Barta's bound for the Heisenberg model on a 4×5 grid

For 20 spins 1/2, H = Σ Sᵢ·Sⱼ over 31 bonds: the path 1–2–…–5, the path 6–7–…–10, the path 11–12–…–15, the path 16–17–…–20, 1–6, 2–7, 3–8, 4–9, 5–10, 6–11, 7–12, 8–13, 9–14, 10–15, 11–16, 12–17, 13–18, 14–19, 15–20. Bound the lowest energy E with total Sᶻ = 0, and the step from E to the lowest energy with Sᶻ = 1.

Bounds are rounded outwards (lower ones down, upper ones up) unless marked “about”. Errors and the step's range come from the printed bounds.

Rotating the sublattice {1,3,5,7,9,11,13,15,17,19} by π about z (Marshall) makes every exchange element −1/2, so E ≥ min Hψ/ψ for any ψ > 0 on the 184,756 configurations with 10 spins down. By Lieb–Mattis the ground state has spin (10 − 10)/2 = 0, so E is its energy. If a counts antiparallel bonds, ψ = 1 has Hψ/ψ = 7.75 − a. As a is at most 31 and averages 31×2×10×10/(20×19) = 310/19, −23.25 ≤ E ≤ −8.565.

Take ψ = tᵃ with t = 1.28. Exchanging an antiparallel bond's spins adds −½t^(the change in a) to the diagonal energy. The worst configuration at 13 of the 25 values of a:
a | configurations | down spins of the worst | Hψ/ψ
31 | 2 | {1,3,5,7,9,11,13,15,17,19} | −7.75 − ½(8t⁻³ + 6t⁻⁴ + 10t⁻⁵ + 7t⁻⁶) ≥ −13.026
27 | 36 | {1,3,5,7,9,12,13,15,16,19} | −5.75 − ½(2t + 5t⁻¹ + t⁻² + 6t⁻³ + 6t⁻⁴ + 5t⁻⁵ + 2t⁻⁶) ≥ −12.792
25 | 264 | {1,3,5,7,9,11,12,15,17,19} | −4.75 − ½(t⁶ + 1 + 2t⁻¹ + 3t⁻² + 11t⁻³ + 5t⁻⁴ + 2t⁻⁵) ≥ −12.991
23 | 1340 | {1,3,5,8,9,11,12,15,17,19} | −3.75 − ½(4t² + 3 + 4t⁻¹ + 3t⁻² + 8t⁻³ + t⁻⁴) ≥ −13.099
21 | 5642 | {2,3,5,6,12…16,19} | −2.75 − ½(t⁶ + t² + 2t + 3 + 8t⁻¹ + t⁻² + 4t⁻³ + t⁻⁴) ≥ −13.119
19 | 15,836 | {1,3,5,11…15,17,19} | −1.75 − ½(2t⁶ + t² + 2 + 10t⁻¹ + 4t⁻²) ≥ −13.095
17 | 26,932 | {2,3,5,11…16,19} | −0.75 − ½(t⁶ + t⁴ + 2t² + 6t + 3 + 4t⁻¹) ≥ −12.833
15 | 25,666 | {2,3,4,6,9,11,14,15,16,19} | 0.25 − ½(t⁶ + t⁵ + 3t³ + 2t² + 3t + 1 + 4t⁻¹) ≥ −12.434
13 | 12,628 | {5…9,11…15} | 1.25 − ½(5t⁵ + 2t³ + 2t + 2t⁻¹ + t⁻² + t⁻³) ≥ −12.042
11 | 3480 | {2,3,5,7,8,10,12,13,17,18} | 2.25 − ½(t⁶ + 2t⁵ + 2t⁴ + 2t³ + 2t² + 2t) ≥ −11.085
9 | 604 | {1,4,5,6,9,10,11,14,15,16} | 3.25 − ½(t⁶ + 2t⁵ + 2t⁴ + 4t³) ≥ −9.264
7 | 68 | {1,2,5,6,7,10,11,12,16,17} | 4.25 − ½(2t⁶ + 2t⁴ + 2t³ + t²) ≥ −5.749
5 | 6 | {1…10} | 5.25 − ½(3t⁶ + 2t⁴) ≥ −4.032
The other values of a give at least −13.030, so E ≥ −13.119. Raising t worsens the row a = 21, and lowering it a = 23. Numerically, those values of a hold 9.7% and 11% of the true state's weight.

For comparison, H is the sum of the stars of 2, 3 and 4 bonds around {1,3,5,7,9,11,13,15,17,19}, with the minima −(2 + 2)/4, −(3 + 2)/4 and −(4 + 2)/4, so E ≥ −2×1 − 5×1.25 − 3×1.5 = −12.75.

The eigenvector certifies −11.65158 ≤ E ≤ −11.65157. Barta's and Rayleigh's bounds, each optimized, with parameters counted after symmetry and errors relative to that upper end:
  tᵃ (1 parameter, 0.4 s): −13.104 (12%) and −11.083 (4.9%)
  a factor per bond (10 parameters, 0.8 s): −12.700 (9.0%) and −11.226 (3.7%)
  + pairs at distance 2 (23 parameters, 1 s): −12.597 (8.1%) and −11.425 (1.9%)
  + all pairs (50 parameters, 6 s): −12.201 (4.7%) and −11.547 (0.90%)
Rayleigh's best t is about 1.395, and at its unrounded value Barta's bound is about −18.5.

With 9 spins down, such functions give [−11.86, −11.157]. So by them alone the singlet–triplet gap lies between −11.86 + 11.547 = −0.313 and −11.157 + 12.201 = 1.044, which doesn't even show its sign. That sector's eigenvector certifies [−11.22405, −11.22404], and the two eigenvectors narrow the difference to [0.42752, 0.42754].